Ising network of six spins with a uniform cavity mode

With Pauli matrices X, Y, Z, and no cut-off on the quanta, whose energy is the unit,
H = h + a†a + gV(a + a†), g = 0.4,
h = X₁ + X₂ + X₃ + X₄ + X₅ + X₆ − 0.25(Z₁Z₂ + Z₁Z₄ + Z₂Z₃ + Z₂Z₆ + Z₃Z₄ + Z₃Z₅ + Z₄Z₅ + Z₄Z₆ + Z₅Z₆),
V = Z₁ + Z₂ + Z₃ + Z₄ + Z₅ + Z₆.
Enclose the lowest energy E.

Bounds are rounded outwards (lower ones down, upper ones up). Gaps come from the printed numbers.

h has the lowest level −6.162. With |A|² = A†A, dropping |a + gV|² leaves h − 0.16V² ≥ −9.356, where
V² = 6 + 2(Z₁Z₂ + Z₁Z₃ + Z₁Z₄ + Z₁Z₅ + Z₁Z₆ + Z₂Z₃ + Z₂Z₄ + Z₂Z₅ + Z₂Z₆ + Z₃Z₄ + Z₃Z₅ + Z₃Z₆ + Z₄Z₅ + Z₄Z₆ + Z₅Z₆).
The bound ignores the commutators
C = [h, V] = −2i(Y₁ + Y₂ + Y₃ + Y₄ + Y₅ + Y₆),
D = [V, C] = −4(X₁ + X₂ + X₃ + X₄ + X₅ + X₆),
C†C = 24 + 8(Y₁Y₂ + Y₁Y₃ + Y₁Y₄ + Y₁Y₅ + Y₁Y₆ + Y₂Y₃ + Y₂Y₄ + Y₂Y₅ + Y₂Y₆ + Y₃Y₄ + Y₃Y₅ + Y₃Y₆ + Y₄Y₅ + Y₄Y₆ + Y₅Y₆).

Eigenstates have ⟨[H, Va]⟩ = ⟨(C − V)a − gV²⟩ = 0. Adding cg times this and its adjoint turns the square into |a + g(1 − c)V − gcC|², and leaves h − g²[(1 + c²)V² − c(1 − c)D + c²C†C]. Its lowest level, a lower bound on E for any c, is at least −9.310 at c = 0.03, −9.289 at 0.05, −9.273 at 0.1, −9.310 at 0.15 and −9.404 at 0.2 (near the best of eleven values tried, 20 ms in all). For c = 0.1 the operator is
h − 0.1616V² + 0.0144D − 0.0016C†C = −1.008 + 0.9424(X₁ + X₂ + X₃ + X₄ + X₅ + X₆) − 0.0128(Y₁Y₂ + Y₁Y₃ + Y₁Y₄ + Y₁Y₅ + Y₁Y₆ + Y₂Y₃ + Y₂Y₄ + Y₂Y₅ + Y₂Y₆ + Y₃Y₄ + Y₃Y₅ + Y₃Y₆ + Y₄Y₅ + Y₄Y₆ + Y₅Y₆) − 0.5732(Z₁Z₂ + Z₁Z₄ + Z₂Z₃ + Z₂Z₆ + Z₃Z₄ + Z₃Z₅ + Z₄Z₅ + Z₄Z₆ + Z₅Z₆) − 0.3232(Z₁Z₃ + Z₁Z₅ + Z₁Z₆ + Z₂Z₄ + Z₂Z₅ + Z₃Z₆).

The adiabatic bound works with the coordinate q = (a + a†)/2 instead. The zero-point energy of an oscillator of frequency κ gives a†a ≥ (1 − κ²)q² − (1 − κ)/2, and what is left can be minimized at each q. The lowest level of h + 0.8qV is concave in q, so it lies above its chords, and its slope is at most 4.8 in size. At q = 0, ±0.4, …, ±2.8 it is at least −6.162, −6.825, −8.145, −9.696, −11.361, −13.094, −14.87, −16.676. With κ = 0.05 the worst piece is −4.214 − 4.44q + 0.9975q² − 0.475, at q ≈ 2.226, so E ≥ −9.630. A finer and wider grid gives −9.626 at κ = 0.05, and a coherent state at q = 2.2 gives E ≤ −9.137.

Ritz gives −6.837 with 1 quantum, −7.423 with 2, −8.294 with 4, −9.014 with 8 and −9.16222 with 16. From below, E ≥ x if every 64×64 pivot Fₙ = h + n − x − (n + 1)g²VFₙ₊₁⁻¹V is positive, where a completed square shows Fₙ ≥ n/2 for large n. With that and Ritz at 39 quanta, E is in [−9.1624384, −9.1624383] (0.1 s). Relative to the shift from h's level (≈ 3.00) the gaps are 6.5% (square), 3.7% (commutator) and 15% (adiabatic).

uncertified means | h | V² | D | C†C
lowest level at c = 0 | −4.64 | 29.47 | 11.47 | 15.69
at c = 0.1 | −4.46 | 30.53 | 10.44 | 17.59
Ritz state, with ⟨a†a⟩ ≈ 4.9 | −4.23 | 31.48 | 9.25 | 23.37

As g varies, with the lower bounds on the left:
g | square | commutator (c) | adiabatic (κ) | E | coherent state
0.1 | −6.263 | −6.235 (0.25) | −6.252 (0.82) | [−6.210, −6.209] | −6.161
0.2 | −6.629 | −6.527 (0.25) | −6.589 (0.35) | [−6.409, −6.408] | −6.204
0.3 | −7.523 | −7.395 (0.15) | −7.617 (0.1) | [−7.207, −7.206] | −7.143
0.4 | −9.356 | −9.273 (0.1) | −9.626 (0.05) | [−9.163, −9.162] | −9.137
0.6 | −15.906 | −15.865 (0.05) | −16.303 (0) | [−15.811, −15.810] | −15.801
0.8 | −25.711 | −25.685 (0.03) | −26.147 (0) | [−25.650, −25.649] | −25.645